Cluster expansion of a lattice gas on the spinel cation lattice: how to share the energy among clusters

The infinite spinel cation lattice has sites (1,1,−3), (3,−1,−1) of type A and (0,0,0), (2,2,0), (2,0,2), (0,2,2) of type B, repeated with periods (4,4,0), (4,0,4) and (0,4,4), with metric R² = x² + y² + z². Each site has an occupation n = 0 or 1, and H = Σ V nᵢnⱼ + Σ W nᵢnⱼnₖ − Σ μ nᵢ, counting each pair once, with couplings labelled by symmetry class. W acts on every image of the equilateral triangle (0,0,0), (2,2,0), (2,0,2) (4/3 per site).

class | R² | example | pairs per site
1 | 8 | (0,0,0) to (2,2,0), B–B | 2
2 | 11 | (−3,1,1) to (0,0,0), A–B | 4
3 | 12 | (−1,3,−1) to (−3,1,1), A–A | 2/3

Bound the ground-state energy per site, E₀, for (V₁, V₂, V₃, W, μ) = (4, −1, 2, 1, 3), (4, 3, 1, 2, 3) and (2, 1, 2, 1, 13).

With spatial averages θ = ⟨n⟩, P = ⟨nᵢnⱼ⟩ and T = ⟨nᵢnⱼnₖ⟩, the energy per site is E = 2V₁P₁ + 4V₂P₂ + (2/3)V₃P₃ + (4/3)WT − (1/3)μθ_A − (2/3)μθ_B. If a cluster's energy ε averages to E over its symmetry images, then E₀ ≥ min ε. Equal shares divide each coefficient by the number of such terms in the cluster. Optimized shares, from a linear program, move weight between terms that are congruent under the lattice's symmetries. Consistent marginals also allow differences of congruent products that are not in H, which average to zero too. Every bound is checked exactly on all states. The clusters need not be nested, and a site's letter also stands for its value.

sites | cluster | terms in θ_A, θ_B, P₁, P₂, P₃, T | states up to symmetry
5 | a (5,−3,−3), b (3,−1,−1), c (0,0,0), d (2,2,0), e (2,0,2) | 2, 3, 3, 3, 1, 1 | 16
7 | a (1,1,−3), b (3,−1,−1), c (0,0,0), d (2,2,0), e (1,−3,1), f (5,1,1), g (2,0,2) | 4, 3, 3, 9, 3, 1 | 40
8 | a (1,1,−3), b (3,−1,−1), c (0,0,0), d (2,2,0), e (1,−3,1), f (5,1,1), g (2,0,2), k (0,2,2) | 4, 4, 6, 9, 3, 4 | 80
10 | a (1,1,−3), b (3,−1,−1), c (−1,3,−1), d (0,0,0), e (2,2,0), f (1,−3,1), g (−3,1,1), k (2,0,2), l (0,2,2), m (−1,−1,3) | 6, 4, 6, 15, 6, 4 | 240
13 | a (1,1,−3), b (0,−2,−2), c (−2,0,−2), d (3,−1,−1), e (−1,3,−1), f (−2,−2,0), g (0,0,0), k (2,2,0), l (1,−3,1), m (−3,1,1), o (2,0,2), p (0,2,2), r (−1,−1,3) | 6, 7, 12, 24, 6, 8 | 860

The 7-site cluster can be checked by hand. The table below lists its states up to symmetry, with their sums of the terms in θ_A, θ_B, P₁, P₂, P₃, T, and their energies.
For (4, −1, 2, 1, 3), equal shares for (θ_A, θ_B, P₁, P₂, P₃, T) are (−1/4, −2/3, 8/3, −4/9, 4/9, 4/3), which gives ε₁ ≥ −83/36. Adding −(1/36)(a + e + f) + (1/12)b + (5/18)(ac + ad + ce + df + eg + fg) − (5/9)(bc + bd + bg), which averages to 0, gives ε₁′ ≥ −11/6.
For (4, 3, 1, 2, 3), equal shares are (−1/4, −2/3, 8/3, 4/3, 2/9, 8/3), which gives ε₂ ≥ −11/12. Adding (1/6)(a + e + f) − (1/2)b, which averages to 0, gives ε₂′ ≥ −3/4.
For (2, 1, 2, 1, 13), equal shares are (−13/12, −26/9, 4/3, 4/9, 4/9, 4/3), which gives ε₃ ≥ −71/12. Adding (1/4)(a + e + f) − (3/4)b − (1/36)(ac + ad + ce + df + eg + fg) + (1/18)(bc + bd + bg), which averages to 0, gives ε₃′ ≥ −95/18.

abcdefg | sums of its terms | 36ε₁ | 18ε₁′ | 36ε₂ | 36ε₂′ | 36ε₃ | 36ε₃′
0000000 | 0, 0, 0, 0, 0, 0 | 0 | 0 | 0 | 0 | 0 | 0
0000001 | 0, 1, 0, 0, 0, 0 | −24 | −12 | −24 | −24 | −104 | −104
0000010 | 1, 0, 0, 0, 0, 0 | −9 | −5 | −9 | −3 | −39 | −30
0000011 | 1, 1, 0, 1, 0, 0 | −49 | −20 | 15 | 21 | −127 | −119
0000110 | 2, 0, 0, 0, 0, 0 | −18 | −10 | −18 | −6 | −78 | −60
0000111 | 2, 1, 0, 2, 0, 0 | −74 | −28 | 54 | 66 | −150 | −134
0001001 | 0, 2, 1, 0, 0, 0 | 48 | 24 | 48 | 48 | −160 | −160
0001011 | 1, 2, 1, 2, 0, 0 | 7 | 13 | 135 | 141 | −167 | −160
0001100 | 1, 1, 0, 0, 0, 0 | −33 | −17 | −33 | −27 | −143 | −134
0001101 | 1, 2, 1, 1, 0, 0 | 23 | 16 | 87 | 93 | −183 | −175
0001110 | 2, 1, 0, 1, 0, 0 | −58 | −25 | 6 | 18 | −166 | −149
0001111 | 2, 2, 1, 3, 0, 0 | −18 | 5 | 174 | 186 | −190 | −175
0011001 | 0, 3, 3, 0, 0, 1 | 264 | 132 | 312 | 312 | −120 | −120
0011011 | 1, 3, 3, 2, 0, 1 | 223 | 121 | 399 | 405 | −127 | −120
0011110 | 2, 2, 1, 2, 0, 0 | −2 | 8 | 126 | 138 | −206 | −190
0011111 | 2, 3, 3, 4, 0, 1 | 182 | 110 | 486 | 498 | −134 | −120
0100000 | 1, 0, 0, 0, 0, 0 | −9 | −3 | −9 | −27 | −39 | −66
0100001 | 1, 1, 0, 1, 0, 0 | −49 | −33 | 15 | −3 | −127 | −152
0100010 | 2, 0, 0, 0, 1, 0 | −2 | 0 | −10 | −22 | −62 | −80
0100011 | 2, 1, 0, 2, 1, 0 | −58 | −33 | 62 | 50 | −134 | −151
0100110 | 3, 0, 0, 0, 2, 0 | 5 | 3 | −11 | −17 | −85 | −94
0100111 | 3, 1, 0, 3, 2, 0 | −67 | −33 | 109 | 103 | −141 | −150
0101001 | 1, 2, 1, 2, 0, 0 | 7 | −15 | 135 | 117 | −167 | −190
0101011 | 2, 2, 1, 4, 1, 0 | −18 | −18 | 230 | 218 | −158 | −174
0101100 | 2, 1, 0, 1, 1, 0 | −42 | −30 | 14 | 2 | −150 | −166
0101101 | 2, 2, 1, 3, 1, 0 | −2 | −15 | 182 | 170 | −174 | −189
0101110 | 3, 1, 0, 2, 2, 0 | −51 | −30 | 61 | 55 | −157 | −165
0101111 | 3, 2, 1, 5, 2, 0 | −27 | −18 | 277 | 271 | −165 | −173
0111001 | 1, 3, 3, 3, 0, 1 | 207 | 75 | 447 | 429 | −111 | −132
0111011 | 2, 3, 3, 5, 1, 1 | 182 | 72 | 542 | 530 | −102 | −116
0111110 | 3, 2, 1, 4, 2, 0 | −11 | −15 | 229 | 223 | −181 | −188
0111111 | 3, 3, 3, 7, 2, 1 | 157 | 69 | 637 | 631 | −93 | −100
1000110 | 3, 0, 0, 0, 0, 0 | −27 | −15 | −27 | −9 | −117 | −90
1000111 | 3, 1, 0, 2, 0, 0 | −83 | −33 | 45 | 63 | −189 | −164
1001111 | 3, 2, 1, 4, 0, 0 | −43 | −3 | 213 | 231 | −213 | −190
1011111 | 3, 3, 3, 6, 0, 1 | 141 | 99 | 573 | 591 | −141 | −120
1100110 | 4, 0, 0, 0, 3, 0 | 12 | 6 | −12 | −12 | −108 | −108
1100111 | 4, 1, 0, 3, 3, 0 | −60 | −30 | 108 | 108 | −164 | −164
1101111 | 4, 2, 1, 6, 3, 0 | −36 | −18 | 324 | 324 | −172 | −172
1111111 | 4, 3, 3, 9, 3, 1 | 132 | 66 | 732 | 732 | −84 | −84

For (4, −1, 2, 1, 3), take particles only where x + y + z ≡ 0, 7 mod 8 (6-site cell, space group R3m). Its moments (θ_A, θ_B, P₁, P₂, P₃, T) are (1/2, 1/4, 0, 1/8, 0, 0), so E₀ ≤ −3/2. The table gives a lowest state of each cluster under equal shares, and its lower bounds. Gaps, in brackets, are relative to the ordering energy (a uniformly random configuration’s energy minus this one’s), 3/2. An entry “same” repeats the bound to its left.

sites | lowest state | equal | optimized | marginals
5 | 01001 | −5/2 (67%) | −11/6 (22%) | same
7 | 1000111 | −83/36 (54%) | −11/6 (22%) | same
8 | 10011110 | −79/36 (46%) | −19/12 (5.6%) | −3/2
10 | 0111000001 | −9/5 (20%) | −3/2 | same
13 | 0001110011111 | −103/63 (9.0%) | −3/2 | same

So E₀ = −3/2. On 5 sites equal shares pick 01001, which, averaged over the cluster's symmetries, gives ⟨a⟩ = 0 but ⟨b⟩ = 1, although these are congruent. On 8 sites optimized shares still allow 01001110 (3/4) and 10001101 (1/4), which give ⟨ag⟩ = 0 but ⟨ak⟩ = 1/4.

For (4, 3, 1, 2, 3), take particles only at (1,1,−3), (6,0,−2), (−2,−2,0), (4,4,0), (−2,6,0), (4,−2,2), (0,2,2), (−5,3,3), (−2,0,6), with periods (8,−4,4), (4,8,−4), (−4,4,8) (42-site cell, space group R-3). Its moments are (1/7, 1/4, 0, 0, 1/28, 0), so E₀ ≤ −13/21. Gaps, in brackets, are relative to the ordering energy, 4 + 13/21 = 97/21.

sites | lowest state | equal | optimized | marginals
5 | 10001 | −7/6 (12%) | −5/6 (4.6%) | same
7 | 0001100 | −11/12 (6.4%) | −3/4 (2.8%) | same
8 | 10001101 | −5/4 (14%) | −3/4 (2.8%) | −2/3 (1.0%)
10 | 0000111000 | −5/6 (4.6%) | −2/3 (1.0%) | same
13 | 0010000110001 | −50/63 (3.8%) | −2/3 (1.0%) | same

So −2/3 ≤ E₀ ≤ −13/21.

For (2, 1, 2, 1, 13), take vacancies only at (1,1,−3), (−2,0,−2), (−2,−2,0), (1,5,1), (2,0,2), (0,2,2), (4,0,4), (−2,2,4), (0,−2,6), (0,0,8), with periods (8,0,0), (0,8,0), (4,4,8) (24-site cell, space group I-42d). Its moments are (3/4, 1/2, 1/6, 1/3, 1/2, 0), so E₀ ≤ −59/12. Gaps, in brackets, are relative to the ordering energy, −4 + 59/12 = 11/12.

sites | lowest state | equal | optimized | marginals
5 | 10011 | −119/18 (185%) | −95/18 (39%) | same
7 | 1001111 | −71/12 (109%) | −95/18 (39%) | same
8 | 10001111 | −217/36 (121%) | −89/18 (3.0%) | −69/14 (1.3%)
10 | 1000111110 | −83/15 (67%) | −533/108 (2.0%) | −59/12
13 | 0111110100111 | −121/21 (92%) | −59/12 | same

So E₀ = −59/12.

The linear programs for the two largest clusters took 0.1 s on 10 sites and 0.3 s on 13 sites.